Bounds on ground-state correlations in the depleted Kondo model on the Lieb lattice at n = 2/9

Spin-½ electrons move on an infinite two-dimensional lattice with sites A, B and C in each cell. Each site i of kind A also has a localized spin ½, labelled i′. Each cell's bonds, with the far end's cell offset in brackets, are A–B, A–C, B–A(1,0), C–A(0,1). Coordination numbers are 4 for A, and 2 for B and C.

  H = −Σ_bonds t T_ij + Σ_sites J_K S_i·S_i′,

with T_ij = Σ_σ (c†_iσ c_jσ + h.c.), n_i = n_i↑ + n_i↓ and S_i the spin at i. Here t = 1; J_K = −8 on A; J_K = 0 on B and C. There are n = 2/9 electrons per site, or 2/3 per cell, and e is the ground-state energy per site. What can be proved about ⟨S(A00)·S(A00′)⟩ and ⟨n(A00)⟩ and about other local means, in any ground state averaged over the translations and point symmetries of H? Sites are named by position, so B10 is site B of cell (1,0).

Bounds and proved ranges are rounded outwards (lower ends down, upper ends up), and a tiny safety margin can shift even round values. Percentages and ratios come from the printed numbers.

Averaging also over spin rotations changes none of the means bounded here. The state's expectation values (moments) have the given density, and obey four more kinds of constraint. Minimizing and maximizing a mean over all symmetric moments that do so is a semidefinite program, whose dual certifies the range.

Positivity: ⟨O†O⟩ ≥ 0 for every O on one bond, and for all linear combinations of the following. Operators are taken from windows: those of radius 0 to 2, counted in bonds, around the sites A00 B00 hold 2, 6 and 12 sites. The largest supplies c_i; {b_i, S_i′ c_i}. That of radius 1 supplies S_i; {n_i, n_i², S_i S_i′}; c_i c_i; c†_i c_j; c_i c_j; ñ_i c_j; S_i c_j; c†_i c_j c_j; S_i S_j; ñ_i c_l. Here a pair i, j is a bond; l is two bonds from i; ñ_i = n_i − 1; b_iσ = (2n_i,−σ − 1)c_iσ. Adjoints and all spin components are included, and an index may be primed. These involve 832 moments and give e ≥ −0.8072.

Energy: a ground state lies below every trial state. Uncorrelated sites, filled at random so as to minimize just the on-site terms, have energy −4/9. A Fermi sea among frozen local spins (a net spin of 0.28 per site) gives e ≤ −0.7690. Separate strips holding 7/8 of the bonds, in matrix-product states of bond dimension 50, give e ≤ −0.7451. So the moments' energy is held below −0.7690.

Stationarity: ⟨[H, O]⟩ = 0 for every number-conserving O. A search among O of low degree gave 30 independent equations with no new moments, raising the bound to −0.8064. An example follows. We write S_ij = ½ c†_i σ c_j + h.c. (σ being the Pauli matrices).
O = Σ_σ c†_iσ c_jσ − h.c., with i = B10, j = A10, gives after merging equivalent terms
  −2⟨n(A10)⟩ + 2⟨n(B10)⟩ + 2⟨T(B10,C10)⟩ − ⟨T(A10,A20)⟩ + ⟨T(B00,B10)⟩ + 8⟨S(A10′)·S(A10,B10)⟩ = 0.
Without stationarity, the moments found at the lowest and highest ⟨S(A00)·S(A00′)⟩ make it 0.43 and −0.69.

Stability: the state is a ground state of H − μN for some chemical potential μ, so ⟨O†[H − μN, O]⟩ ≥ 0. This is imposed for linear combinations of one-site operators from the window of radius 1. Since μ is unknown, they have to conserve N. For Hermitian O it is the sum rule ⟨[O, [H, O]]⟩ ≥ 0, and with d_i = n_i↑ n_i↓ and X_ij = Σ_σ (c†_iσ c_jσ + h.c.) n_i,−σ:
  O = n(A00) gives 4⟨T(A00,B00)⟩ ≥ 0;
  O = d(A00) gives 4⟨X(A00,B00)⟩ ≥ 0;
  O = Sᶻ(A00) gives (16/3)⟨S(A00)·S(A00′)⟩ + ⟨T(A00,B00)⟩ ≥ 0.

The table has the proved ranges as constraints are added, and then as some are weakened again.
constraints | ⟨S(A00)·S(A00′)⟩ | ⟨n(A00)⟩ | seconds
single bonds and energy | 0.0526 to 0.1511 | 0.244 to 0.605 | <0.1
positivity and energy | 0.0736 to 0.1389 | 0.329 to 0.556 | 4
+ stationarity | 0.0858 to 0.1211 | 0.409 to 0.485 | 4
+ stability | 0.0858 to 0.1211 | 0.409 to 0.485 | 5
no energy ceiling | −0.0001 to 0.1362 | 0.000 to 0.609 | 3
no energy ceiling and no stability | −0.4666 to 0.1362 | 0.000 to 0.645 | 3
For ⟨S(A00)·S(A00′)⟩, stationarity narrows the range by 46%. With no ceiling it is 3.9 times as wide, and there stability cuts 77% of the range. For ⟨n(A00)⟩, stationarity narrows the range by 67%. With no ceiling it is 8.0 times as wide, and there stability cuts 5.6% of the range.

With all constraints, and P_ij = c†_i↑ c†_i↓ c_j↓ c_j↑ + h.c., the proved ranges are these, beside uncertified values.
mean | bonds apart | proved range | best trial state
⟨n(A00)⟩ | 0 | 0.409 to 0.485 | 0.470
⟨n(B00)⟩ | 0 | 0.091 to 0.129 | 0.098
⟨d(B00)⟩ | 0 | 0.000 to 0.013 | 0.000
⟨d(A00)⟩ | 0 | 0.000 to 0.033 | 0.000
⟨T(A00,B00)⟩ | 1 | 0.334 to 0.406 | 0.342
⟨T(B00,B10)⟩ | 2 | 0.052 to 0.244 | 0.115
⟨T(B00,C00)⟩ | 2 | 0.072 to 0.234 | 0.100
⟨S(A00)·S(A00′)⟩ | 0 | 0.0858 to 0.1211 | 0.1176
⟨S(A00)·S(B00)⟩ | 1 | −0.028 to 0.008 | 0.004
⟨S(B00)·S(C00)⟩ | 2 | −0.029 to 0.025 | 0.002
⟨S(B00)·S(B10)⟩ | 2 | −0.034 to 0.032 | 0.002
⟨n(A00) n(B00)⟩ | 1 | 0.002 to 0.054 | 0.017
⟨n(B00) n(B10)⟩ | 2 | 0.000 to 0.061 | 0.006
⟨n(A00) n(A10)⟩ | 2 | 0.035 to 0.351 | 0.205
⟨n(B00) n(C00)⟩ | 2 | 0.000 to 0.056 | 0.007
⟨P(A00,B00)⟩ | 1 | −0.013 to 0.029 | 0.000

The sign of the spin correlation is ferromagnetic for ⟨S(A00)·S(A00′)⟩, and left open for ⟨S(A00)·S(B00)⟩, ⟨S(B00)·S(C00)⟩ and ⟨S(B00)·S(B10)⟩. The ranges prove, for instance, ⟨n(A00)⟩ > ⟨n(B00)⟩. The energy itself is known to 12% of the 0.3246 gained over the uncorrelated sites: −0.8064 ≤ e ≤ −0.7690.